Single positivity conditions for spinless fermions on a square pyramid

The c are fermion operators, and n = c†c. There are N particles. Enclose the lowest eigenvalue E₀ of
  H = 8n₁n₂ + 8n₁n₄ + 8n₁n₅ + 8n₂n₃ + 8n₂n₅ + 8n₃n₄ + 8n₃n₅ + 8n₄n₅ − (c†₁c₂ + c†₁c₄ + c†₁c₅ + c†₂c₃ + c†₂c₅ + c†₃c₄ + c†₃c₅ + c†₄c₅ + h.c.); N = 3

Bounds are rounded outwards (lower ones down, upper ones up). Percentages come from the rounded numbers as printed.

H is unchanged by complex conjugation and the site permutations (1 2 3 4) and (1 3). Average the ground state over the group that these generate, and write ≃ between operators that then have equal means. Then H ≃ −8c†₁c₂ − 8c†₁c₅ + 32n₁n₂ + 32n₁n₅. The aim is to write this as a constant plus positive multiples of operators P with ⟨P⟩ ≥ 0. Below, |A|² is A†A. The standard conditions D, Q and G are A†A for A made of cc, c†c† and c†c, while T1 and T2 are A†A + AA† for ccc and c†cc.

With inequalities on single sites and bonds, the operators are
  P₁ = Σn − 3 ≃ −3 + 4n₁ + n₅ (mean 0)
  P₂ = (1 − n₁)(1 − n₂) = 1 − n₁ − n₂ + n₁n₂ ≃ 1 − 2n₁ + n₁n₂ (Q)
  P₃ = |n₁(1 − n₂) − c†₁c₂|² = n₁ + n₂ − 2n₁n₂ − (c†₁c₂ + h.c.) ≃ 2n₁ − 2c†₁c₂ − 2n₁n₂
  P₄ = n₁n₅ (D)
  P₅ = (1 − n₁)(1 − n₅) = 1 − n₁ − n₅ + n₁n₅ (Q)
  P₆ = |n₁(1 − n₅) − c†₁c₅|² = n₁ + n₅ − 2n₁n₅ − (c†₁c₅ + h.c.) ≃ n₁ + n₅ − 2c†₁c₅ − 2n₁n₅
Then H ≃ 24P₁ + 40P₂ + 4P₃ + 12P₄ + 28P₅ + 4P₆ + 4, so E₀ ≥ 4.

Allowing triangles too, the new operators are
  P₇ = |c†₁ + c†₂ + c†₅|² = 3 − n₁ − n₂ − n₅ − (c†₁c₂ + c†₁c₅ + c†₂c₅ + h.c.) ≃ 3 − 2n₁ − n₅ − 2c†₁c₂ − 4c†₁c₅
  P₈ = n₁n₂n₅ + (1 − n₁)(1 − n₂)(1 − n₅) = 1 − n₁ − n₂ − n₅ + n₁n₂ + n₁n₅ + n₂n₅ ≃ 1 − 2n₁ − n₅ + n₁n₂ + 2n₁n₅ (T1)
Then H ≃ 18P₁ + 20P₂ + 2P₃ + 2P₇ + 16P₈ + 12, so E₀ ≥ 12.

For an upper bound, take the state (unnormalized; a ket lists its sites' occupations, and its own creation operators stand in the order of those sites):
  5|11100⟩ + 5|11010⟩ + |11001⟩ + 5|10110⟩ − |10011⟩ + 5|01110⟩ + |01101⟩ + |00111⟩ on sites 1, 2, 3, 4 and 5, with ⟨c†₁c₂⟩ = ⟨c†₁c₄⟩ = ⟨c†₂c₃⟩ = ⟨c†₃c₄⟩ = 25/104, ⟨c†₁c₅⟩ = ⟨c†₂c₅⟩ = ⟨c†₃c₅⟩ = ⟨c†₄c₅⟩ = 5/52, ⟨n₁n₂⟩ = ⟨n₁n₄⟩ = ⟨n₂n₃⟩ = ⟨n₃n₄⟩ = 51/104, ⟨n₁n₅⟩ = ⟨n₂n₅⟩ = ⟨n₃n₅⟩ = ⟨n₄n₅⟩ = 1/52
This gives −8·(25/104) − 8·(5/52) = −35/13 from the hopping and 32·(51/104) + 32·(1/52) = 212/13 from the interaction. So ⟨H⟩ = 177/13 ≤ 13.6154.

Hence 12 ≤ E₀ ≤ 13.6154, a gap of 60% of the energy that the trial state gains by hopping (2.692). Numerically (uncertified) E₀ ≈ 13.6148, so the lower bound has over 99% of the slack.